The 1sσ level of LiHe⁴⁺ at R = 0.8 bohr

An electron in ℝ³ has H = −½Δ − 3/r_A − 2/r_B in atomic units, with A and B fixed 0.8 apart. In ξ = (r_A+r_B)/0.8 and η = (r_B−r_A)/0.8, 1sσ has axial angular momentum m = 0, no node in ξ and no node in η. We enclose the 1sσ eigenvalue E.

Bounds are rounded outwards (lower ones down, upper ones up). Gaps and percentages come from the printed numbers, unless stated otherwise.

At R = 0 the level is the 1s state of charge 5, at −25/2. At large R, 1sσ becomes A's n = 1 parabolic state with n₁ = 0, n₂ = 0, at −9/2.

With E = −(25/8)p², 2r_Ar_B(H−E) splits into
X = −∂(ξ²−1)∂ + p²(ξ²−1) − 4ξ on ξ > 1 and Y = −∂(1−η²)∂ + p²(1−η²) − 0.8η on |η| < 1.
Let α be X's lowest eigenvalue, and β Y's lowest. Both grow with p, and they cancel at the p of 1sσ. So any p and λ with α ≥ λ ≥ −β prove E ≥ −(25/8)p², and the reverse inequalities prove the reverse.

For a lower bound take p = 1.53 and λ = −1.28, and put ν = 4/2p = 200/153 and x = 3.06(ξ−1). Expand in Laguerre functions, f = e^(−x/2) Σ cₖLₖ(x). X is the diagonal 6.12(k+1/2) − ν(ν−1) − 4, plus D†D with D = x d/dx + x/2 − 47/153. D†D is a sum of squares that link neighbouring k. Dropping the squares that reach k ≥ 2 can only lower X + 1.28. It leaves a diagonal tail ≥ 12.1 and this form, exact in the proof and rounded here:
−0.06155c₀² + 6.058c₁² + (0.3072c₀ + c₁)².
Gaussian elimination, here and below on the exact form, gives the pivots 0.0328 (c₀), 4.18 (c₁). Each negative one counts an eigenvalue under λ, and with no negative pivot, α ≥ −1.28.

On series Σ (2l+1)uₗPₗ(η) of Legendre polynomials, Y − 1.28 has the form Σ [(2l+1)(l²+l−2.08)uₗ² + 0.8(l+1)(uₗ−uₗ₊₁)² + 2.3409(l+1)(l+2)(uₗ−uₗ₊₂)²/(2l+3)]. Dropping the squares that reach l ≥ 4 leaves a tail ≥ 17.92 and this symmetric 4×4 band matrix:
l | diagonal | to l+1 | to l+2 | pivot
0 | 0.2806 | −0.8 | −1.561 | 0.281
1 | 4.969 | −1.6 | −2.809 | 2.69
2 | 25.16 | −2.4 | – | 2.87
3 | 74.65 | – | – | 45.2
With no negative pivot, β ≥ 1.28 and E ≥ −(25/8)(1.53)² ≥ −7.32.

For an upper bound keep every square, but set the coefficients with k ≥ 2 or l ≥ 4 to zero, which can only raise α and β. At p = 1.515, λ = −1.3 and ν = 400/303, X + 1.3 gives
−0.09262c₀² + 5.967c₁² + (0.3201c₀ + c₁)² + (−0.6799c₁)²,
which is about −0.29 at (c₀, c₁) = (16, −1), so α < −1.3. Y − 1.3 gives Σ [(2l+1)(l²+l−2.1)uₗ² + 0.8(l+1)(uₗ−uₗ₊₁)² + 2.295225(l+1)(l+2)(uₗ−uₗ₊₂)²/(2l+3)], which is about −9.9×10⁻⁵ at (u₀, u₁, u₂, u₃) = (12, 2, 1, 0). So β < 1.3 and E < −7.17.

Keeping N Laguerre and L Legendre terms, and tuning p, gives these bounds on E. The spreads are the distances between the two bounds on α, and on β, at the true p.
N | L | α spread | β spread | lower | upper | gap/(−E) | time
0 | 0 | – | – | −17.1 | none | – | 5 ms
2 | 2 | 0.0009 | 2 | −13.2 | −7.0 | 86% | 7 ms
2 | 4 | 0.0009 | 0.02 | −7.255 | −7.217 | 0.53% | 6 ms
2 | 6 | 0.0009 | 1×10⁻⁵ | −7.2199 | −7.2180 | 0.026% | 7 ms
3 | 6 | 3×10⁻⁵ | 1×10⁻⁵ | −7.218496 | −7.218399 | 0.0013% | 6 ms
4 | 8 | 2×10⁻⁶ | 3×10⁻⁹ | −7.2184196 | −7.2184153 | 6.0×10⁻⁵% | 8 ms
5 | 8 | 2×10⁻⁷ | 3×10⁻⁹ | −7.21841679 | −7.21841639 | 5.5×10⁻⁶% | 6 ms
The first row, with no squares, solves 2p + 2/p − 4/p² = 4.8. With long cuts but one whole group of squares omitted, the bound is −13.1 without p²(1−η²) (81% too low), −8.56 without 0.8(1−η) (19% too low) and −7.39 without D†D (2.4% too low).

Uncertified, the eigenfunctions of X and Y for 1sσ have ⟨ξ⟩ = 1.358, ⟨ξ²⟩ = 1.971, ⟨η⟩ = 0.381 and ⟨η²⟩ = 0.442. So ⟨1/r_A⟩ = (5/2)(1.358 + 0.381)/(1.971 − 0.442) = 2.84, ⟨1/r_B⟩ = (5/2)(1.358 − 0.381)/(1.971 − 0.442) = 1.60. Their unrounded values give ⟨−½Δ⟩ = 4.51 and, by the virial theorem, dE/dR = 3.4.

Stretching LiHe⁴⁺ in 1sσ, cuts that reach a gap of 0.01% before rounding give:
R | p | N | L | E
0.4 | 0.86 | 3 | 5 | [−9.2194, −9.2189]
0.8 | 1.5 | 3 | 6 | [−7.2185, −7.2183]
1.2 | 2.1 | 3 | 6 | [−6.2567, −6.2561]
2 | 3.3 | 2 | 8 | [−5.5097, −5.5093]
3 | 4.8 | 2 | 9 | [−5.1684, −5.1681]
6 | 9.3 | 2 | 12 | [−4.8336, −4.8334]